Casimir inequalities for a spin-(3/2, 3/2, ½) Heisenberg strip with three sites, one heptagon and one octagon per cell

Each cell n ∈ ℤ has spins aₙ, bₙ and cₙ of lengths 3/2, 3/2 and ½ (ħ = 1), and

H = Σₙ [aₙ·bₙ + aₙ·bₙ₊₁ + bₙ·cₙ + cₙ·aₙ₊₂].

Bound the ground-state energy per cell, e, in exact rationals by adding angular momenta.

Bounds and percentage ranges are rounded outwards (lower ends down, upper ends up), but a fraction's decimal after ≈ is rounded to the nearest. The gap and percentages come from the printed bounds.

Averaged over n, let x = ⟨aₙ·bₙ⟩, y = ⟨aₙ·bₙ₊₁⟩ and z = ⟨bₙ·cₙ + cₙ·aₙ₊₂⟩/2, so that e = x + y + 2z. A block here is two groups of spins, with one coupling inside each and one between them. The pairs in a group of total length A add up to [A(A + 1) − Σs(s + 1)]/2, and groups of lengths A ≥ B have a scalar product in [−B(A + 1), AB]. A block's lowest level, averaged over its images under the lattice's symmetries, is a linear inequality on the means, and a linear program combines these.

Single bonds give x ≥ −15/4, y ≥ −15/4 and z ≥ −5/4, so e ≥ −15/4 − 15/4 − 5/2 = −10.

Blocks of three spins:
- a₁·(b₁ + b₂) ≥ −3/2×(3 + 1), so x + y ≥ −6 (the last optimum had −15/2).
- c₁·(b₁ + a₃) ≥ −½×(3 + 1), so z ≥ −1 (was −5/4).
Then e = (x + y) + 2z ≥ −6 − 2 = −8. An optimal point is x = −5/2, y = −7/2, z = −1.

Blocks of four spins:
- b₂·(a₁ + a₂ + c₂) ≥ −3/2×(7/2 + 1), so x + y + z ≥ −27/4 (was −7).
Then e = (x + y + z) + z ≥ −27/4 − 1 = −31/4 = −7.75. An optimal point is x = −9/4, y = −7/2, z = −1. Such blocks of five or six gain nothing in x, y and z alone.

Bring in the uncoupled p = ⟨aₙ·cₙ + cₙ·bₙ₊₂⟩/2, q = ⟨aₙ·aₙ₊₁ + bₙ·bₙ₊₁⟩/2, r = ⟨aₙ·cₙ₊₁ + cₙ·bₙ₊₃⟩/2 and t = ⟨aₙ·aₙ₊₂ + bₙ·bₙ₊₂⟩/2, which must cancel in the end:
- With a₁ + a₂ + c₂ of length ½, 3/2, 5/2 or 7/2, 7 b₂·(a₁ + a₂ + c₂) + 3 (a₁·a₂ + a₁·c₂ + a₂·c₂) is at least −35/4 − 45/4 = −20, −105/4 − 27/4 = −33, −147/4 + 3/4 = −36 or −189/4 + 45/4 = −36, so 7x + 7y + 7z + 3p + 3q + 3r ≥ −36.
- With c₁ + a₃ of length 1 or 2, −4 a₁·(c₁ + a₃) + 3 c₁·a₃ is at least −6 − 15/4 = −39/4 or −12 + 9/4 = −39/4, so 3z − 4p − 4t ≥ −39/4.
- With a₁ + a₂ of length 0, 1, 2 or 3, −6 c₂·(a₁ + a₂) + a₁·a₂ is at least 0 − 15/4 = −15/4, −3 − 11/4 = −23/4, −6 − 3/4 = −27/4 or −9 + 9/4 = −27/4, so −6p + q − 6r ≥ −27/4.
- With a₁ + a₃ of length 0, 1, 2 or 3, −2 a₂·(a₁ + a₃) + a₁·a₃ is at least 0 − 15/4 = −15/4, −3 − 11/4 = −23/4, −6 − 3/4 = −27/4 or −9 + 9/4 = −27/4, so −4q + t ≥ −27/4.
- a₁·c₂ ≤ ½×3/2, so r ≤ 3/4.
Then e = (1/7)(7x + 7y + 7z + 3p + 3q + 3r) + (91/100)z + (3/100)(3z − 4p − 4t) + (9/175)(−6p + q − 6r) + (3/25)(−4q + t) − (3/25)r ≥ −36/7 − 91/100 − 117/400 − 243/700 − 81/100 − 9/100 = −3037/400 = −7.5925. An optimal point is x = −1379/400, y = −429/200, z = −1, p = 279/400, q = 387/200, r = 3/4, t = 99/100.

All two-group blocks of up to six among nine consecutive spins (ordered a₁, b₁, c₁, a₂, …), with 17 unknowns, give e ≥ −7.3179 from 17 inequalities, a separate certificate that is not printed. The uncoupled p, q, r and t were picked with hindsight, by trying subsets of the means in this program's certificate.

From above, take products of blocks in which two groups at full length are coupled to their least total spin. The projection theorem gives the moments, and a bond between blocks has their product. Periods of 1, 2 and 3 cells were searched.
- Single spins, repeated every cell: point a₁, c₁ up and b₁ down. Then x = −9/4, y = −9/4 and z = (−3/4 + 3/4)/2 = 0, so e ≤ −9/2 = −4.5.
- Pairs, repeated every two cells: couple a₃ with c₁ to total spin 1, pointing up, so that ⟨c₁·a₃⟩ = −5/4, ⟨aᶻ₃⟩ = 5/4 and ⟨cᶻ₁⟩ = −1/4; likewise b₂ with c₂, pointing down; point a₂ up and b₁ down. Then x = −15/8, y = (−25/16 − 9/4)/2 = −61/32 and z = (2×3/8 − 2×5/4)/4 = −7/16, so e ≤ −149/32 ≈ −4.6563.
- Up to five spins, repeated every three cells: couple b₁ + b₂ (spin 3) with a₁ + c₂ (spin 2) to total spin 1, pointing up, so that, for example, ⟨a₁·b₁⟩ = −3, ⟨b₁·c₂⟩ = −1, ⟨bᶻ₁⟩ = 1, ⟨aᶻ₁⟩ = −3/4 and ⟨cᶻ₂⟩ = −1/4; couple a₂ + a₃ + c₃ (spin 7/2) with c₁ + b₃ (spin 2) to total spin 3/2, pointing down, so that, for example, ⟨a₂·b₃⟩ = −81/28, ⟨c₁·c₃⟩ = −9/28, ⟨c₁·a₂⟩ = −27/28, ⟨aᶻ₂⟩ = −81/70, ⟨cᶻ₃⟩ = −27/70, ⟨cᶻ₁⟩ = 3/10 and ⟨bᶻ₃⟩ = 9/10. Then x = (−3 − 81/70 − 81/28)/3 = −47/20, y = (−3 − 81/28 − 81/70)/3 = −47/20 and z = (3/10 − 1 − 2×27/28 + 3/16 + 2187/4900)/6 = −39097/117600, so e ≤ −315457/58800 ≈ −5.3649.

Numerically, locally translation-invariant density matrices on 7 spins certify e ≥ −7.175 (2 s for the best cluster tried), and a matrix-product state of bond dimension 32 certifies e ≤ −6.681 (3 s). The gap between the rational bounds −7.3179 (from all two-group blocks) and −315457/58800 is 1.95, about 29% of |e| ≈ 6.681. By the numerical bounds, the rational lower bound's own error is 7 to 33% of that gap.

The matrix-product state has x = −2.488, y = −2.624, z = −0.785, p = 0.359, q = 1.413, r = 0.587 and t = 0.039 (uncertified). Its excess over −3037/400, which includes its own error, is the sum of each inequality's slack times its multiplier:

inequality | slack | multiplier | product
7x + 7y + 7z + 3p + 3q + 3r ≥ −36 | 1.798 | 1/7 | 0.257
z ≥ −1 | 0.215 | 91/100 | 0.196
3z − 4p − 4t ≥ −39/4 | 5.803 | 3/100 | 0.174
−6p + q − 6r ≥ −27/4 | 2.487 | 9/175 | 0.128
−4q + t ≥ −27/4 | 1.137 | 3/25 | 0.136
r ≤ 3/4 | 0.163 | 3/25 | 0.020

These products, from the rounded means, add up to 0.911.

With coupling J on the z bonds, e = x + y + 2Jz. Leaving out the uncoupled pairs, the inequalities above give:

J | optimal x, y, z | e ≥
0 to 1/2 | −9/4, −15/4, −3/4 | −6 − (3/2)J
1/2 to 4 | −9/4, −7/2, −1 | −23/4 − 2J